Ground-state bootstrap of two coupled Kerr oscillators with two- and three-photon driving

Bosonic modes a and b have, with no cut-off on the number of quanta,
  H = a†²a² + 0.25(a†³ + a³) + 2b†²b² − b†b + (b†² + b²) − 2a†b†ab.
Bound its lowest eigenvalue E₀ on both sides.

Bounds, including derived ones, are rounded outwards (lower ones down, upper ones up). Widths, growth factors and percentages come from the printed numbers.

H conserves 2a†a + 3b†b modulo 6. Means are taken in a ground state, averaged over all phase rotations that fix H and complex conjugation, so they are real. The equations of motion are
  [a, H] = 2a†a² − 2b†ab + 0.75a†²
  [b, H] = −2a†ab + 4b†b² + 2b† − b
Stationarity, ⟨[O, H]⟩ = 0, gives
  O = b²: −4⟨a†ab²⟩ + 8⟨b†b³⟩ + 2⟨b²⟩ + 4⟨b†b⟩ + 2 = 0
  O = a³: 6⟨a†a⁴⟩ − 6⟨b†a³b⟩ + 2.25⟨a†²a²⟩ + 6⟨a³⟩ + 4.5⟨a†a⟩ + 1.5 = 0
No operator lowers the ground energy, so ⟨O†[H, O]⟩ ≥ 0:
  O = a: −2⟨a†²a²⟩ + 2⟨a†b†ab⟩ − 0.75⟨a³⟩ ≥ 0
  O = a†: 2⟨a†²a²⟩ − 2⟨a†b†ab⟩ + 0.75⟨a³⟩ + 4⟨a†a⟩ − 2⟨b†b⟩ ≥ 0
  O = b: 2⟨a†b†ab⟩ − 4⟨b†²b²⟩ − 2⟨b²⟩ + ⟨b†b⟩ ≥ 0
  O = b†: −2⟨a†b†ab⟩ + 4⟨b†²b²⟩ − 2⟨a†a⟩ + 2⟨b²⟩ + 7⟨b†b⟩ − 1 ≥ 0
  O = a†a: −2.25⟨a³⟩ ≥ 0
  O = a†b: 4⟨a†²b†a²b⟩ − 6⟨a†b†²ab²⟩ + 0.75⟨b†a³b⟩ − 2⟨a†ab²⟩ + 9⟨a†b†ab⟩ − 6⟨b†²b²⟩ − 2⟨b²⟩ + ⟨b†b⟩ ≥ 0

For a short certificate, H equals −10.5 + Σ v†Gv, where the positive pivots of G's Gaussian elimination show that it is a sum of squares:
  v = (b², b†b, a†a, b†², 1), G = [0.138, −0.259, 0.143, 0, 0.564; −0.259, 1.81, −1, 0.259, −1.509; 0.143, −1, 0.859, −0.143, −0.6535; 0, 0.259, −0.143, 0.052, −0.082; 0.564, −1.509, −0.6535, −0.082, 9.948], pivots ≈ 0.14, 1.3, 0.31, 0.0013, 0.24
    v†Gv = 0.859a†²a² − 2a†b†ab + 2b†²b² − 0.448a†a + (b†² + b²) − b†b + 10.052
  v = (a², a†), G = [0.141, 0.25; 0.25, 0.448], pivots ≈ 0.14, 0.0047
    v†Gv = 0.141a†²a² + 0.25(a†³ + a³) + 0.448a†a + 0.448
So E₀ ≥ −10.5. With squares only, the optimum has ⟨(a†a − 4)(a†a − 5)⟩ = −0.15, which no whole number of quanta allows. Imposing the sign of such products, near the mean numbers that diagonalization gives for the Kerr modes and their total, closes 0.43% of its distance from the best upper bound found below.

By themselves, squares O†O with O above degree 2 add nothing, since their leading terms can't cancel. They count in the rows that impose both ⟨O†O⟩ ≥ 0 and ⟨O†[H, O]⟩ ≥ 0, which do not use the products. The table has the least and greatest ⟨H⟩ that the constraints allow, for all O up to a degree, from exactly checked semidefinite duals. The width between them is relative to 3.43, the best upper bound's gain over the best coherent state, whose energy is about −3.749.

constraints | free moments | lower | upper | width | seconds
squares only | 10 | −10.195 | none | — | 0.05
squares and such products | 10 | −10.182 | none | — | 0.1
both, degree 2 | 15 | −10.05 | −0.59 | 2.8 | 0.1
both, degree 3 | 31 | −7.95 | −1.52 | 1.9 | 0.2
both, degree 4 | 56 | −7.39 | −3.14 | 1.2 | 0.5
both, degree 5 | 88 | −7.255 | −6.18 | 0.31 | 3
both, degree 6 | 129 | −7.1813 | −6.96 | 0.065 | 19
both, degree 7 | 184 | −7.17866039 | −7.02 | 0.046 | 100

A trial state with 30 oscillator states a mode gives E₀ ≤ −7.17866032. With constraints left out at degree 5, each bound's distance from the opposite end of the best interval, [−7.17866039, −7.17866032], grows by the factor in brackets:

restriction | lower | upper
O above degree 2 only annihilates | −9.08 (×25) | −0.59 (×6.6)
O above degree 2 has at most one creation operator | −7.79 (×8.0) | −1.10 (×6.1)
no O above degree 2 mixes modes | −8.30 (×15) | −1.14 (×6.0)
⟨O†[H, O]⟩ ≥ 0 only to degree 4, stationarity kept | −7.274 (×1.2) | −4.13 (×3.1)
⟨O†O⟩ only to degree 4 | −7.32 (×1.9) | −5.80 (×1.4)

With ⟨H⟩ at most the trial state's energy, the constraints bound other means, beside uncertified values.

mean of | certified at degree 5 | an optimum with squares only
a†a | [3.58, 4.24] | 4.82
b†b | [2.79, 3.22] | 3.49
a†²a² | [11.4, 15.5] | 18.40
a†b†ab | [10.8, 14.1] | 16.81

The best coherent state, rounded to a = −1.7 and b = 1.5i, gives E₀ ≤ −3.734. On the Fock states |3, 2⟩, |3, 4⟩, |6, 2⟩, |6, 4⟩, |6, 6⟩,
  H = [−4, 2√3, 0.5√30, 0, 0; 2√3, 2, 0, 0.5√30, 0; 0.5√30, 0, 8, 2√3, 0; 0, 0.5√30, 2√3, 2, √30; 0, 0, 0, √30, 12],
and the vector (1, −0.52, −0.27, 0.34, −0.1) gives E₀ ≤ −6.52. The ratio ⟨a†²a²⟩/⟨a†a⟩² is in [0.63, 1.21], which doesn't decide between bunching and antibunching.